Contact forces on a line: energy bounds for ABCD with masses 3 : 2 : 1 : 1

Particles on a continuous line, at zero total momentum, have H = Σpᵢ²/2mᵢ − Σgᵢⱼ δ(xᵢ − xⱼ), with ħ = 1, masses m_A = 3, m_B = 2, m_C = 1 and m_D = 1, and couplings g_AB = 2, g_AC = 0, g_AD = 2, g_BC = 1, g_BD = 0 and g_CD = 2. Bound the bottom E of the spectrum of ABCD, and test its stability.

Bounds given as decimals are rounded outwards (lower ones down, upper ones up), and decimal values of ε down. Percentages come from the printed numbers.

Pairs. If the kinetic energy is shared out as Σaᵢⱼpᵢⱼ², with pᵢⱼ conjugate to xᵢ − xⱼ, each attractive pair contributes at least −g²/4a. With μ the reduced mass, the naive a = 1/(6μ) drops the pairs' overall motion, and Hall and Post's a = (mᵢ + mⱼ)/(2μΣm) does not. Their optimized version also mixes spectators' momenta into each pᵢⱼ (particles are numbered alphabetically). Percentages are gaps to the best upper bound, relative to its size.
The attractive pairs AB, AD, BC and CD get a = (5/36, 2/9, 1/4, 1/3) and E ≥ −36/5 − 9/2 − 1 − 3 = −157/10 (157%), or a = (25/84, 8/21, 9/28, 2/7) and E ≥ −84/25 − 21/8 − 7/9 − 7/2 ≥ −10.263 (68%). With p₁₂ = (p₁ − p₂)/2 + (11/142)p₃ + (31/142)p₄, p₁₄ = (p₁ − p₄)/2 + (19/54)p₂ + (2/27)p₃, p₂₃ = (p₂ − p₃)/2 + (253/834)p₁ + (103/834)p₄ and p₃₄ = (p₃ − p₄)/2 − (25/174)p₁ − (17/174)p₂, the shares can be a = (0.3905, 0.5378, 0.3331, 0.6852), rounded down, and E ≥ −6.631 (8.5%).

Orderings. Cut space into the orderings of the particles, and split each contact's g into shares y and y′ for the two orderings that meet there. In one ordering, give the particles numbers u that step up by y from left to right. Completing the squares |∂ᵢΨ + 2mᵢuᵢΨ|², with Σmu shifted to 0, absorbs those shares and leaves the energy ε = −2[Σmu² − (Σmu)²/Σm], so E ≥ min ε. One choice is y = g/2. Another is Barta's, 2mᵢuᵢ = −∂ᵢ ln ψ for ψ = exp(−Σκᵢⱼ|xᵢ − xⱼ|) with κ = μg, and then ε is ψ's local energy. Mirror images are counted together.
Here κ = 12/5 (AB), 0 (AC), 3/2 (AD), 2/3 (BC), 0 (BD) and 1 (CD).
ordering | ε for y = g/2 | 2mu from ψ | its ε
ABCD | −75/7 | −39/10, 26/15, −1/3, 5/2 | −97/15
ABDC | −48/7 | −39/10, 26/15, 1/2, 5/3 | −24/5
ACBD | −6/7 | −39/10, −5/3, 46/15, 5/2 | −47/5
ACDB | −24/7 | −39/10, −5/3, 5/2, 46/15 | −47/5
ADBC | −33/7 | −39/10, 1/2, 26/15, 5/3 | −24/5
ADCB | −117/7 | −39/10, 1/2, 1/3, 46/15 | −76/15
BACD | −40/7 | −46/15, 9/10, −1/3, 5/2 | −17/3
BADC | −96/7 | −46/15, 9/10, 1/2, 5/3 | −4
BCAD | −3 | −46/15, −1/3, 9/10, 5/2 | −17/3
BDAC | −24/7 | −46/15, −5/2, 39/10, 5/3 | −47/5
CABD | −24/7 | −5/3, −39/10, 46/15, 5/2 | −47/5
CBAD | −61/7 | −5/3, −26/15, 9/10, 5/2 | −27/5
Halving is limited by ADCB, where u = (0, 1, 2, 5/2) and E ≥ −2[35/2 − 8²/7] = −117/7 (174%). Barta's choice is limited by ACBD, and gives E ≥ −47/5 (54%).

Best shares. Maximizing min ε, with y + y′ ≥ g at each contact, is a convex problem, whose solution is rounded here. The last column compares its multipliers with the orderings' probabilities in the best one-term trial state, each rounded so that they add up to 1.
ordering | y | ε | probability
ABCD | 1.02, −0.305, 1.18 | −6.189 | 0.086 / 0.085
ABDC | 1.097, −0.109, 0.82 | −6.190 | 0.096 / 0.114
ACBD | −0.15, 1.305, 0.378 | −6.185 | 0.048 / 0.041
ACDB | −0.182, 1.706, −0.378 | −6.192 | 0.039 / 0.031
ADBC | 1.054, 0.109, 0.573 | −6.182 | 0.070 / 0.077
ADCB | 0.825, 0.294, 0.427 | −6.180 | 0.043 / 0.043
BACD | 0.98, −0.267, 1.395 | −6.184 | 0.104 / 0.107
BADC | 0.903, 0.499, 0.605 | −6.186 | 0.118 / 0.142
BCAD | 0.676, 0.267, 1.175 | −6.188 | 0.070 / 0.072
BDAC | −0.338, 1.501, 0.182 | −6.187 | 0.086 / 0.069
CABD | 0.15, 1.173, 0.338 | −6.189 | 0.113 / 0.091
CBAD | 0.324, 0.827, 0.946 | −6.188 | 0.127 / 0.128
So E ≥ −6.192, and with six decimals in y, E ≥ −6.187 (1.3%, 0.1 s).

Upper bounds. The state exp(−Σ c × gap between neighbours) is continuous if each rate c depends only on the two groups that the gap separates, and an ordering then has weight Π1/c, as does its mirror image.
Barta's ψ has c = 39/10 (A|BCD), 46/15 (B|ACD), 5/3 (C|ABD), 5/2 (D|ABC), 13/6 (AB|CD), 167/30 (AC|BD) and 17/5 (AD|BC), and the weighted mean of its ε gives E ≤ −5.970. Rates (4, 3.2, 1.8, 2.4, 2.5, 5.2, 3.7) give −6.058, and a sum of six such terms gives −6.110 (3.6 s).

Result. The same method bounds the fragments, whose energies are the break-up thresholds. For the whole cluster, −6.187 ≤ E ≤ −6.110. The thresholds obey E(ABD) ≥ −3.998, E(CD) + E(AB) ≥ −3.400, E(ABC) ≥ −2.803 and E(ACD) ≥ −2.783, and the rest are no lower than the last, so ABCD is stable by at least 2.1.